Free energy of the spin-½ XY antiferromagnet on the square lattice with axial second neighbours at T = 3

The infinite square lattice with axial second neighbours has a site at each integer (x,y). Bonds join sites that differ by (1,0), (0,1) or (2,0). Each site has Pauli matrices X, Y, Z, and H is the sum of XᵢXⱼ + YᵢYⱼ over bonds. Bound f = −T ln tr e^(−H/T) per site.

Bounds are rounded outwards (lower ones down, upper ones up). Gaps and their scale Δ come from the printed numbers, and Δ is rounded up.

Cover the lattice with copies of a tile of N sites. The product of their Gibbs states gives Nf ≤ −T ln tr e^(−H_tile/T) + ⟨cut bonds⟩ (Gibbs–Bogoliubov). For a lower bound, put bonds related by H's symmetries in one class, and divide each coupling in the tile by the share of its class that the tiles keep. H is then the mean of that tiling's symmetric images, and as f is concave in H, Nf is at least the scaled tile's free energy.

The tile 1 = (0,0), 2 = (0,1), repeated by (1,0) and (0,2), has these levels, with Sᶻ = ΣZᵢ/2.
Sᶻ = 0: on ↑↓, ↓↑, [0, 2; 2, 0] gives −2, 2
Sᶻ = ±1: 0
The trace is e^(2/3) + 2 + e^(−2/3) ≈ 4.4612, and the cut bonds average zero, so f ≤ −2.2431. It lacks a class of bond, and so gives no lower bound.

The tile 1 = (−1,0), 2 = (0,0), 3 = (1,0), repeated by (3,0) and (0,1), has these levels.
Sᶻ = ±1/2: on ↑↑↓, ↑↓↑, ↓↑↑, [0, 2, 2; 2, 0, 2; 2, 2, 0] gives −2 (×2), 4
Sᶻ = ±3/2: 0
The trace is 4e^(2/3) + 2 + 2e^(−4/3) ≈ 10.31813, so f ≤ −2.3339.

The tile 1 = (−2,0), 2 = (−1,0), 3 = (0,0), 4 = (1,0), repeated by (4,0) and (0,1), has these levels.
Sᶻ = 0: on ↑↑↓↓, ↑↓↑↓, ↑↓↓↑, ↓↑↑↓, ↓↑↓↑, ↓↓↑↑, [0, 2, 2, 2, 0, 0; 2, 0, 2, 2, 0, 0; 2, 2, 0, 0, 2, 2; 2, 2, 0, 0, 2, 2; 0, 0, 2, 2, 0, 2; 0, 0, 2, 2, 2, 0] gives 1 − √33, −2 (×2), 0, 2, 1 + √33
Sᶻ = ±1: on ↑↑↑↓, ↑↑↓↑, ↑↓↑↑, ↓↑↑↑, [0, 2, 2, 0; 2, 0, 2, 2; 2, 2, 0, 2; 0, 2, 2, 0] gives 1 − √17, −2, 0, 1 + √17
Sᶻ = ±2: 0
The trace is e^(1.582) + 2e^(1.041) + 4e^(2/3) + 5 + e^(−2/3) + 2e^(−1.71) + e^(−2.25) ≈ 24.30, so f ≤ −2.3928.

The tile 1 = (−2,0), 2 = (−1,0), 3 = (0,0), 4 = (1,0), 5 = (2,0), repeated by (5,0) and (0,1), has these levels.
Sᶻ = ±1/2: −5.338, −4.582, −3.528, −2, −1.452, 0.523, 1.048, 2.417, 4.290, 8.622
Sᶻ = ±3/2: on ↑↑↑↑↓, ↑↑↑↓↑, ↑↑↓↑↑, ↑↓↑↑↑, ↓↑↑↑↑, [0, 2, 2, 0, 0; 2, 0, 2, 2, 0; 2, 2, 0, 2, 2; 0, 2, 2, 0, 2; 0, 0, 2, 2, 0] gives −1 − √5, −2.946, −0.925, −1 + √5, 5.871
Sᶻ = ±5/2: 0
With them unrounded, the trace is 2e^(1.78) + 2e^(1.53) + 2e^(1.18) + 2e^(1.08) + 2e^(0.98) + … ≈ 56.81, so f ≤ −2.4238.

These are the bounds from the most compact tiles found, with times that leave out that search.
N | bonds kept | f ≥ | f ≤ | time
2 | 1 of 6 | – | −2.2431 | <0.01 s
3 | 3 of 9 | – | −2.3339 | <0.01 s
4 | 5 of 12 | – | −2.3928 | <0.01 s
5 | 7 of 15 | – | −2.4238 | <0.01 s
6 | 9 of 18 | −3.6124 | −2.4964 | 0.01 s
7 | 11 of 21 | −3.5636 | −2.5043 | 0.02 s
8 | 14 of 24 | −3.4676 | −2.5573 | 0.03 s
9 | 16 of 27 | −3.4406 | −2.5538 | 0.05 s
10 | 19 of 30 | −3.3566 | −2.5880 | 0.1 s
11 | 21 of 33 | −3.3676 | −2.5829 | 0.6 s
12 | 24 of 36 | −3.3146 | −2.6098 | 2 s

Now order the sites by y, then x. Give each a shield, a few earlier sites, and let h be its bonds to earlier sites. By strong subadditivity, f is at least the mean over sites of ⟨h⟩ − T[S(site and shield) − S(shield)]. Each term alone is at least −T ln λmax(R), where R is e^(−h/T) traced over the site.
(0,0) has the earlier neighbours (−1,0), (−2,0), (0,−1), and R has eigenvalues 2.231 (×4), 2.744 (×2), 3.773 (×2). Its shield then grows by (2,−1), (1,−1), (3,−1).
So −3 ln(3.773) gives f ≥ −3.99. The Markov entropy decomposition instead minimizes that mean over density matrices that agree wherever their images under H's symmetries overlap, with shields grown to k sites. Its gap to the best tiling's f ≤ −2.6098 is given relative to Δ = 0.867, the most that the best lower bound lets f lie below −T ln 2.
k | unknown averages | f ≥ | gap/Δ | time
3 | 21 | −3.1091 | 58% | 0.07 s
4 | 67 | −3.0529 | 51% | 0.1 s
5 | 161 | −2.9681 | 41% | 0.4 s
6 | 829 | −2.9460 | 39% | 9 s

These are some uncertified averages in the density matrices that attain those bounds, with a dash where none of them holds the sites.
average | k = 3 | k = 4 | k = 6
⟨XX⟩ on (0,0), (1,0) | −0.142 | −0.195 | −0.143
⟨XX⟩ on (0,0), (0,1) | −0.403 | −0.379 | −0.357
⟨XX⟩ on (0,0), (2,0) | −0.348 | −0.276 | −0.310
⟨XX⟩ on (0,0), (2,−1) | 0.472 | 0.205 | 0.222
⟨XX⟩ on (−1,0), (0,−1) | 0.111 | 0.346 | 0.066
⟨XX⟩ on (−1,0), (2,−1) | – | −0.208 | −0.123
⟨XX⟩ on (−2,0), (2,−1) | – | −0.260 | −0.262

For comparison, the high-temperature series −T ln 2 − 3T⁻¹ + 2T⁻² − (1/2)T⁻³ is no bound. It is set beside the bounds on f here.
T | k = 5 ≥ | tiles ≤ | series
12 | −8.559 | −8.475 | −8.554
6 | −4.631 | −4.456 | −4.606
3 | −2.969 | −2.609 | −2.876
3/2 | −2.520 | −1.899 | −2.299
3/4 | −2.546 | −1.718 | −2.149